A ground-state bootstrap for a spin-½ chain with XXZ, YYX and ZYY terms

Each site n ∈ ℤ has a spin ½, with Pauli matrices Xₙ, Yₙ, Zₙ, and

H = Σₙ [XₙXₙ₊₁Zₙ₊₂ − YₙYₙ₊₁Xₙ₊₂ + 0.5 ZₙYₙ₊₁Yₙ₊₂].

Without a trial state, bound ⟨XₙXₙ₊₁Zₙ₊₂⟩ and the energy per site, e, in every translation-invariant ground state.

Bounds are rounded outwards (lower ones down, upper ones up). Widths and percentages come from the printed bounds.

A ground state is stationary and no local operator A can lower its energy, so ⟨[H, A]⟩ = 0 and ⟨A†[H, A]⟩ ≥ 0. Here

[H, Xₙ] = 2i(Xₙ₋₂Xₙ₋₁Yₙ − 0.5Zₙ₋₂Yₙ₋₁Zₙ + Yₙ₋₁ZₙXₙ₊₁ − 0.5Zₙ₋₁ZₙYₙ₊₁ + 0.5YₙYₙ₊₁Yₙ₊₂ + ZₙYₙ₊₁Xₙ₊₂),
[H, Yₙ] = 2i(−Xₙ₋₂Xₙ₋₁Xₙ − Yₙ₋₂Yₙ₋₁Zₙ + Xₙ₋₁ZₙZₙ₊₁ − 0.5XₙYₙ₊₁Yₙ₊₂ + ZₙXₙ₊₁Zₙ₊₂),
[H, Zₙ] = 2i(Yₙ₋₂Yₙ₋₁Yₙ + 0.5Zₙ₋₂Yₙ₋₁Xₙ − Xₙ₋₁YₙZₙ₊₁ − Yₙ₋₁XₙXₙ₊₁ + 0.5Zₙ₋₁XₙYₙ₊₁ − XₙYₙ₊₁Xₙ₊₂ − YₙXₙ₊₁Zₙ₊₂).

A semidefinite program over locally translation-invariant density matrices on four spins gives only ⟨XₙXₙ₊₁Zₙ₊₂⟩ ≤ 0.708. Each line adds one equation, or the real part of one inequality, rescaled and with its strings translated to the origin. It was picked for its gain and brevity, from up to 12 violated ones tried at that step. Its value at the previous optimum and the program's new bound follow. Any last steps that gained almost nothing are left out.
- A = Y₁: ⟨6X₁X₂Z₃ − 2Y₁Y₂X₃ + Z₁Y₂Y₃⟩ ≤ 0 (was 4.24), and now ⟨XₙXₙ₊₁Zₙ₊₂⟩ ≤ 0.329.
- A = 3Y₂ + X₁Y₂: ⟨12X₁Z₂ + 12X₁Z₃ + 62X₁X₂Z₃ − 20Y₁Y₂X₃ + 13Z₁Y₂Y₃ + 12X₁X₂X₃Z₄ + 6X₁Z₂Y₃Y₄⟩ ≤ 0 (was 3.74), and now ⟨XₙXₙ₊₁Zₙ₊₂⟩ ≤ 0.324.
- A = X₁Y₂ − 3iX₁Z₂: ⟨12X₁Z₂ + 12X₁Z₃ + 62X₁X₂Z₃ − 20Y₁Y₂X₃ + 13Z₁Y₂Y₃ + 12X₁X₂Z₃X₄ + 6Z₁Y₂Y₃X₄⟩ ≤ 0 (was 1.87), and now ⟨XₙXₙ₊₁Zₙ₊₂⟩ ≤ 0.323.
- A = Y₁Z₂: ⟨2X₁X₂ − 2X₁Z₂ − 2Y₁Y₃ − Z₁X₃ + 2X₁X₂X₃Z₄ + 2Y₁X₂Y₃X₄ + 2Y₁Y₂X₃Z₄ + 2Y₁Y₂Z₃Z₄⟩ = 0 (was 0.92), and now ⟨XₙXₙ₊₁Zₙ₊₂⟩ ≤ 0.320.

Starting afresh from e ≤ 1.382:
- A = Z₂: ⟨2X₁X₂Z₃ − 3Y₁Y₂X₃ + Z₁Y₂Y₃⟩ ≤ 0 (was 3.32), and now e ≤ 0.277.
- A = X₁Y₂: ⟨4X₁X₂Z₃ − Y₁Y₂X₃ + 2Z₁Y₂Y₃⟩ ≤ 0 (was 2.76), and now e ≤ 0.001.
No short condition was found that clearly improves ⟨XₙXₙ₊₁Zₙ₊₂⟩ ≥ −0.708.

The state may be averaged over complex conjugation and over the Pauli strings that commute with H, which settles many equations. With the remaining ones that fit the window (for single strings A within it), and the inequalities of all A on k adjacent spins, the bounds are as follows. Widths are those of e, relative to the estimate |e| ≈ 1.07742 from the trial state below.

spins | k | equations | ⟨XₙXₙ₊₁Zₙ₊₂⟩ | e | width / |e| | time
3 | 1 | 1 | −1 to 0.383 | −1.640 to 0.001 | 152% | 0.06 s
4 | 2 | 5 | −0.708 to 0.292 | −1.377 to 0.001 | 128% | 0.1 s
5 | 3 | 22 | −0.578 to 0.024 | −1.2262 to −0.458 | 71% | 2 s
6 | 3 | 92 | −0.552 to −0.005 | −1.160 to −0.460 | 65% | 19 s

A matrix-product state of bond dimension 32 has ⟨XₙXₙ₊₁Zₙ₊₂⟩ = −0.4304 and proves e ≤ −1.07742. On five spins:

conditions | ⟨XₙXₙ₊₁Zₙ₊₂⟩
equations only | −0.578 to 0.578
equations, k = 1 | −0.578 to 0.258
equations, k = 2 | −0.578 to 0.251
equations, k = 3 | −0.578 to 0.024
e ≤ −1.07742 only | −0.578 to −0.257
equations, k = 3, e ≤ −1.07742 | −0.571 to −0.292

The interval from commutators, of width 0.602, is 1.9 times wider than the one from the trial energy, of width 0.321. On five spins positivity alone gives e ≥ −1.2347, and commutators raise that to −1.2262, closing about 5% of its gap to −1.07742. Without a trial state, the best bounds are −0.552 ≤ ⟨XₙXₙ₊₁Zₙ₊₂⟩ ≤ −0.005 and −1.160 ≤ e ≤ −0.460. They come from the first table's row for six spins. The programs' certificates are not printed.